Enclosing the natural occupation numbers of phenothiazine

Phenothiazine, C₁₂H₉NS, has the SMILES c1ccc2c(c1)Nc1ccccc1S2, whose order numbers its heavy atoms. It is held planar, with these (y, z) in Å and their images under y → −y: C1 (3.67, −0.70), C2 (3.80, 0.69), C3 (2.65, 1.48), C4 (1.37, 0.91), C5 (1.25, −0.49), C6 (2.40, −1.28), N7 (0, −1.11), S14 (0, 1.99). Hydrogens lie on the outer bisectors, with C–H = 1.09 Å and N–H = 1.01 Å. Ĥ is the Coulomb Hamiltonian of 14 of its 16 valence π electrons (90 electrons in all are frozen) in 10 orbitals: π₂² π₃² π₄² π₅² π₆² π₇² π₈² of Hartree–Fock (RHF) in 6-31G, and the lowest 3 of the 6 virtual π combinations closest to the STO-3G space. Its rounded integrals define a finite-basis problem, not the continuum one. Energies are in mEh, with totals counted from E(RHF) = −911.394 Eh. The Fock levels are π₂ −517 (10% each on C13 and C4), π₃ −477 (32% on N7), π₄ −431 (32% on S14), π₅ −354 (16% each on C13 and C4), π₆ −350 (17% each on C11 and C2), π₇ −309 (15% each on C6 and C9), π₈ −249 (24% on S14), π₉ 200, π₁₀ 218 (17% each on C12 and C3) and π₁₁ 227 (14% each on C12 and C3). Percentages are uncertified weights of orbitals on atoms and, below, of vectors in excitations i → a of the RHF determinant (only the largest are listed).

ψ is the lowest of 2500 ¹A₁ states (in C₂v), and n₁ ≥ … ≥ n₁₀ are the eigenvalues of its spin-summed one-electron density matrix. Given sharp floors L under its energy and β under the next level, bound them from the energies E and occupations of trial states φ: configuration interaction truncated by excitation rank. Bounds are rounded outwards. Widths are taken from the printed bounds; other table entries, intermediate steps and diagnostics use unrounded values.

As an exception, sums of occupations come from their rounded bounds. The margin (±) from Weyl's inequality is rounded up.

The second ¹A₁ level (64% π₈ → π₁₁), rounded down, is β = 251. A verified Cholesky factorization of Ĥ − β plus a rank-one term proves that only ψ lies below it (this step needs the whole matrix, and is not timed below). A converged Temple bound gives L ≈ −46.62849. By Eckart, the angle between φ and ψ has sin²θ ≤ (E − L)/(β − L). Half of any orbital's occupation is a probability, sin²α, and no measurement separates two states by more than their angle, so α moves by at most θ. By min–max this holds for each n_k.

CISD lies 1.9509 above L, so θ ≤ arcsin √(1.9509/297.628) ≈ 0.08106. Its n₈ = 0.0411 has α = 0.1438, so ψ's lies between 2 sin²(0.1438 − θ) and 2 sin²(0.1438 + θ), in [0.007, 0.100]. Its n₇ = 1.9661 has α = 1.4402, so ψ's lies between 2 sin²(1.4402 − θ) and 2 sin²(1.4402 + θ), in [1.911, 1.996]. Weyl's inequality with the trace distance gives only n₈ = 0.0411 ± 0.162, which does not even prove it positive. The last column divides by the uncertified true n₈ = 0.0461.
φ | dimension | ms to find φ | E − L | θ ≤ | true θ (uncertified) | n₇ of φ | of ψ | n₈ of φ | of ψ | width/n₈
RHF | 1 | <0.1 | 46.6 | 0.407 | 0.25 | 2 | [1.686, 2] | 0 | [0, 0.314] | 6.8
CISD | 132 | 2 | 1.95 | 0.0811 | 0.038 | 1.9661 | [1.911, 1.996] | 0.0411 | [0.007, 0.100] | 2.0
CISDT | 596 | 48 | 1.48 | 0.0706 | 0.033 | 1.9654 | [1.919, 1.993] | 0.0420 | [0.011, 0.092] | 1.8
CISDTQ | 1514 | 910 | 0.0248 | 0.00914 | 0.0034 | 1.9618 | [1.956, 1.967] | 0.0460 | [0.040, 0.052] | 0.26
CISDTQ5 | 2246 | 2700 | 0.00908 | 0.00553 | 0.0020 | 1.9618 | [1.9586, 1.9648] | 0.0461 | [0.0428, 0.0495] | 0.15

With CISDTQ5's θ ≤ 0.00553:
occupation | φ's natural orbital | in φ | α | in ψ
n₁ | 52% π₃ | 1.9995 | 1.5548 | [1.99907, 1.99979]
n₂ | 47% π₄ | 1.9978 | 1.5380 | [1.9970, 1.9986]
n₃ | 98% π₂ | 1.9973 | 1.5339 | [1.9964, 1.9981]
n₄ | 71% π₈ | 1.9807 | 1.4723 | [1.9784, 1.9828]
n₅ | 90% π₆ | 1.9806 | 1.4721 | [1.9783, 1.9827]
n₆ | 92% π₅ | 1.9625 | 1.4334 | [1.9594, 1.9655]
n₇ | 70% π₇ | 1.9618 | 1.4321 | [1.9586, 1.9648]
n₈ | 78% π₁₀ | 0.0461 | 0.1524 | [0.0428, 0.0495]
n₉ | 100% π₁₁ | 0.0438 | 0.1485 | [0.0406, 0.0471]
n₁₀ | 78% π₉ | 0.0300 | 0.1228 | [0.0273, 0.0328]

The weak occupations, from n₈ on, add up to [0.110, 0.130], while 14 less the others gives [0.107, 0.133]. Between 0.02 and 1.98, a common rule for choosing active orbitals, lie n₆ to n₁₀, and n₄ and n₅ remain undecided. Lowering L by 0.1 would widen n₈ to [0.035, 0.059], by 1 to [0.017, 0.088] and by 10 to [0, 0.215].